³⁷Ar in the d5/2–s1/2–d3/2 shell model with a quadrupole force, spin 9/2

³⁷Ar is modelled as ten protons and eleven neutrons outside an inert ¹⁶O core, in the finite basis of the orbits 0d5/2, 1s1/2 and 0d3/2 at ε = 0, 0.9 and 5.1 MeV. They interact only through the force −0.4 MeV·(r₁r₂/b²)² P₂(cos θ₁₂) between distinct nucleons, for oscillator orbitals of length b. Bound E, the lowest of the 15 levels with spin I = 9/2.

Bounds are rounded outwards (lower ones down, upper ones up). Gaps come from the printed numbers.

Diagonal elements of the interaction V, in MeV:
d5/2–d5/2, J = 0…5: −1.12, −0.74, −0.11, 0.46, 0.56, −0.40
d5/2–s1/2, J = 2, 3: 0.16, −0.80 (T = 0) and −0.16, 0.80 (T = 1)
d5/2–d3/2, J = 1…4: −0.87, 0.30, 0.43, −0.40 (T = 0) and −0.70, −0.08, 0.80, −0.16 (T = 1)
s1/2–s1/2, J = 0, 1: 0, 0
s1/2–d3/2, J = 1, 2: −0.80, −0.16 (T = 0) and 0.80, 0.16 (T = 1)
d3/2–d3/2, J = 0…3: −0.98, −0.20, 0.59, −0.20
Between J = 0 pairs in d5/2, s1/2, d3/2, V ≈ [−1.12, −1.39, −0.34; −1.39, 0, −1.13; −0.34, −1.13, −0.98].

Average over all determinants of protons (d5/2)⁶ (s1/2)² (d3/2)², neutrons (d5/2)⁶ (s1/2)² (d3/2)³. Pair counts times means of the unrounded V, isospin 0 then 1, are 21·(−0.160) + 45·0.224 for d5/2–d5/2, 12·(−0.400) + 36·0.400 for d5/2–s1/2, 15·(−0.070) + 45·0.070 for d5/2–d3/2, 5·(−0.400) + 15·0.400 for s1/2–d3/2 and 3.75·(−0.196) + 6.25·0.327 for d3/2–d3/2, with a mean of 0 for the other 6 pairs. With Σε = 29.1, this centroid, taken without regard to spin, is 52.83.

H is the sum over 210 pairs of V + (ε₁ + ε₂)/20, whose lowest eigenvalues, with their (J, T), are at least −2.475 (0, 1), −2.462 (1, 0), −1.784 (3, 0) and −1.692 (2, 1). So E ≥ 210·(−2.475) ≥ −519.75. By Sasaki's bound one pair state holds at most (21 − 1)/2 = 10 pairs, so filling the multiplets gives E ≥ 30·(−2.475) + 30·(−2.462) + 70·(−1.784) + 80·(−1.692) ≥ −408.35.

Minimizing ⟨H⟩ over two-body density matrices that obey necessary conditions gives a lower bound. Coupled to good angular momentum, the matrix has 63 entries, with ⟨I²⟩ = 99/4 (which fixes the spin only on average) and ⟨T²⟩ ≥ 3/4. D, Q and G require ⟨O†O⟩ ≥ 0 for O = aa, a†a† and a†a, and T1 and T2 require ⟨O†O + OO†⟩ ≥ 0 for a†a†a† and a†a†a, in blocks labelled by the rank and isospin of O. Where a row's optimum clearly violates a block not yet imposed, one is named.
conditions | blocks, largest size | E ≥ | gap | violated eigenvalue | time
D | 10, 5 | −338.55 | 15086% | G(1, 0): −37 | 30 ms
DQ | 20, 5 | 53.82 | 110% | G(0, 1): −0.049 | 50 ms
DG | 22, 8 | 43.61 | 500% | Q(1, 0): −0.24 | 90 ms
DQG | 32, 8 | 54.18 | 96% | T2(1/2, 3/2): −0.023 | 90 ms
+T1 | 45, 22 | 54.18 | 96% | T2(1/2, 3/2): −0.023 | 0.2 s
+T2 | 60, 66 | 54.28 | 92% | – | 1 s
From above, diagonalization (23 states, 40 ms) gives 56.70. So 54.28 ≤ E ≤ 56.70 MeV, with the lower bound from the +T2 row, whose own certificate isn't printed. Gaps to that upper bound are shares of 2.62 MeV, the depth of V's lowest eigenvalue.

In the trial state, the DQG certificate's squares make up its gap of 2.52 MeV (G 61%, Q 39%). Of its 12 G blocks, these matter most. Listed, from unrounded values, are the lowest eigenvalue at the DQ optimum, the MeV lost if the block is dropped, its squares' value in the trial state, and the main transitions in its leading square.
block | eigenvalue | loss | value | transitions
(1, 0) | −0.04 | 0.18 | 1.05 | 73% d3/2→d5/2, 16% s1/2→s1/2, 6% d3/2→s1/2
(1, 1) | 0.004 | 0.0096 | 0.48 | 96% d3/2→d5/2

The orbits' occupations (uncertified), and the number of pairs in the fullest J = 0 isotriplet:
optimum | d5/2 | s1/2 | d3/2 | pairs
DQ | 11.46 | 3.93 | 5.61 | 2.99
DQG | 11.46 | 3.84 | 5.70 | 2.79
+T1 | 11.46 | 3.84 | 5.70 | 2.79
+T2 | 11.47 | 3.88 | 5.65 | 2.82
diagonalization | 10.90 | 3.58 | 6.52 | 2.45

The lowest level of each of these spins, with the same H, has these two lower bounds and upper bound:
I | DQG | +T2 | E ≤
1/2 | 49.66 | 49.72 | 50.74
3/2 | 49.84 | 49.96 | 50.20
5/2 | 50.56 | 50.81 | 52.54
7/2 | 52.07 | 52.21 | 52.37
9/2 | 54.18 | 54.28 | 56.70
11/2 | 56.83 | 56.84 | 56.85
13/2 | 61.77 | 61.77 | 61.78
These figures can't order I = 1/2 against I = 3/2. Above the I = 3/2 level, I = 7/2 lies at 2.01 to 2.41, I = 5/2 lies at 0.61 to 2.58 and I = 9/2 lies at 4.08 to 6.74 MeV, and I = 11/2 and 13/2 lie above it too. A mixture of the I = 7/2 and 11/2 trial states has the same ⟨I²⟩ as I = 9/2 and an energy of at most 54.39, so no further positivity condition could lift that spin's bound above that energy.